Relaxation rate of a facilitated spin chain with a softened constraint

In equilibrium the sites of an infinite chain independently hold 0 or 1, with probabilities 1/5 and 4/5. Site i is redrawn at rate 1 if at least one of the sets {i − 2, i − 1, i + 2} and {i − 2, i + 1, i + 2} holds only 1's, and at rate 1/20 otherwise. Bound the generator's gap Δ.

All bounds are rounded outwards (lower ones down, upper ones up). The percentage width comes from the printed bounds, as does the percentage after “at least”, which is rounded down.

Minus the generator is H = Σhᵢ, where hᵢ = g(1 − average over site i), and the rate g depends on the context, which is written with a dot for that site. Comparison with independent sites gives Δ ≥ 1/20.

On 2 free sites (in parentheses) between fixed ones, the nonzero blocks of H are
00(00,01,10,11)00 (and 8 more with this spectrum): [[8,−4,−4,0], [−1,5,0,−4], [−1,0,5,−4], [0,−1,−1,2]]/100, eigenvalues 0, 1/20 (×2), 1/10
01(00,01,10,11)01 (and 3 more with this spectrum): [[8,−4,−4,0], [−1,5,0,−4], [−1,0,81,−80], [0,−1,−20,21]]/100, characteristic polynomial x(20x − 1)(2000x² − 2200x + 181), eigenvalues 0, 1/20, 0.0896, 1.01
01(00,01,10,11)11 (and 1 more with this spectrum): [[84,−80,−4,0], [−20,24,0,−4], [−1,0,81,−80], [0,−1,−20,21]]/100, eigenvalues 0, 1/20, 1, 21/20
11(00,01,10,11)11: [[8,−4,−4,0], [−1,5,0,−4], [−1,0,5,−4], [0,−1,−1,2]]/5, eigenvalues 0, 1 (×2), 2

On 3 free sites, the slowest blocks of H are
00(000,001,010,011,100,101,110,111)00 (and 2 more with this spectrum): [[12,−4,−4,0,−4,0,0,0], [−1,9,0,−4,0,−4,0,0], [−1,0,9,−4,0,0,−4,0], [0,−1,−1,6,0,0,0,−4], [−1,0,0,0,9,−4,−4,0], [0,−1,0,0,−1,6,0,−4], [0,0,−1,0,−1,0,6,−4], [0,0,0,−1,0,−1,−1,3]]/100, eigenvalues 0, 1/20 (×3), 1/10 (×3), 3/20
00(000,001,010,011,100,101,110,111)01 (and 3 more with this spectrum): [[12,−4,−4,0,−4,0,0,0], [−1,9,0,−4,0,−4,0,0], [−1,0,9,−4,0,0,−4,0], [0,−1,−1,6,0,0,0,−4], [−1,0,0,0,9,−4,−4,0], [0,−1,0,0,−1,6,0,−4], [0,0,−1,0,−1,0,82,−80], [0,0,0,−1,0,−1,−20,22]]/100, characteristic polynomial x(20x − 1)²(10x − 1)²(50000x³ − 62500x² + 12300x − 617), eigenvalues 0, 1/20 (×2), 0.0824, 1/10 (×2), 0.147, …

Upper bounds. A test function Σₓe^(ikx)uₓ gives Δ ≤ f/S, its Dirichlet form over its variance, per site. Below, [w] is 1 where the string w occurs and 0 elsewhere. For u = [010] at k = π, f sums probability × rate × |change|² over one direction of each move that contributes: 0(1→0)0 4/125 × 1/100 × 1; 0(1→0)10 16/625 × 1/100 × 1; 01(1→0)0 16/625 × 1/100 × 1; 01(1→0)10 64/3125 × 1/100 × 4; 01(1→0)11 256/3125 × 1/100 × 1; 11(1→0)10 256/3125 × 1/100 × 1. S is the Fourier sum of the covariances at all distances, and both come from unrounded values. The best few distinct bounds from each length of string, with k the best multiple of π/2 or π/3 for each u:
u | mean | covariance at distance 0, 1, … | k | S | f | Δ ≤
[0] | 1/5 | 4/25 | 0 | 4/25 | 0.1014 | 0.634
[00] | 1/25 | 24/625, 4/625 | 0 | 32/625 | 2732/78125 | 0.683
[11] | 16/25 | 144/625, 64/625 | 0 | 272/625 | 0.303 | 0.697
[000] | 1/125 | 124/15625, 24/15625, 4/15625 | 0 | 36/3125 | 97/78125 | 97/900
[010] | 4/125 | 484/15625, −16/15625, 64/15625 | π | 644/15625 | 257/78125 | 0.0799
[0001] | 4/625 | 0.00636, −16/390625, −16/390625, −16/390625 | 0 | 0.00611 | 0.000705 | 0.116
[01010] | 16/3125 | 0.00509, −0.0000262, 0.000793, −0.0000262, … | π | 0.00699 | 0.000875 | 0.126
[100011] | 64/15625 | 0.00408, −0.0000168, −0.0000168, −0.0000168, … | π/3 | 0.004134 | 0.0006157 | 0.149
Optimizing u on 2, 3, 7, 9 sites (2, 4, 64, 256 parameters, 0.6 s) gives Δ ≤ 0.605, 0.07421, 0.0739236, 0.0739234 at k = 0, π, 0, 0.

Lower bounds. Let εₘ be the least nonzero level of m consecutive terms with the worst fixed boundary. Terms more than 2 apart commute, so their products are ≥ 0, and ‖h‖ ≤ 1. Squaring the block and adding its translates, as Knabe did, then gives Δ ≥ (mεₘ − 2²)/(m − 2), which no length below makes positive. More flexibly, a semidefinite program makes Σᵢⱼhᵢhⱼ/(m − |i − j|) − γΣhᵢ/m + Y⊗1 − 1⊗Y ≥ 0 on the block, where Y acts on the excited states of m − 1 terms, within each class of strings that they connect. Over all translates Y cancels and only distant products are missing, so H² ≥ γH and Δ ≥ γ.
m | largest matrix | εₘ ≥ | that boundary | unknowns in Y | γ | seconds
3 | 8 | 1/20 | 00…00 | 96 | 0.07310 | 0.08
4 | 16 | 1/20 | 00…00 | 448 | 0.07321 | 0.2
5 | 32 | 1/20 | 00…00 | 1920 | 0.0739176 | 3
6 | 64 | 1/20 | 00…00 | – | not run | 0.06
7 | 128 | 0.049999 | 00…00 | – | not run | 0.2
8 | 256 | 0.049999 | 00…00 | – | not run | 0.8

What mattered at m = 5. Each version of that inequality is limited by a worst block state (uncertified), whose products at distance 0, 1, … add up to about the best γ, in units of its energy. With Y = 0 it has 25, 25, ≈0, 25, 25% of its energy on successive terms (averaged over degenerate states), whereas Y forces equal shares.
version | % of its energy in the leading contexts | products by distance | γ
Y = 0 | 01·11: 21, 11·10: 21, 00·11: 11, 11·00: 11, the rest: 36 | 0.0500, ≈0, ≈0, ≈0, ≈0 | 0.0499
no products beyond distance 2 | 01·11: 23, 11·10: 23, 01·10: 12, 00·11: 8, the rest: 34 | 0.0575, −0.0001, 0.0158 | 0.07314
full | 01·11: 21, 11·10: 21, 01·10: 16, 00·11: 7, the rest: 35 | 0.0572, −0.0002, 0.0166, 0.0001, 0.0002 | 0.0739176

So 0.0739176 ≤ Δ ≤ 0.0739234, a width of 0.0078% of the upper bound. The level ε₈ ≤ 0.050001, with 25, 25, ≈0, ≈0, ≈0, ≈0, 25, 25% of its energy on successive terms (averaged over its degenerate states), lies at least 32% below Δ: the ends put it inside the bulk gap.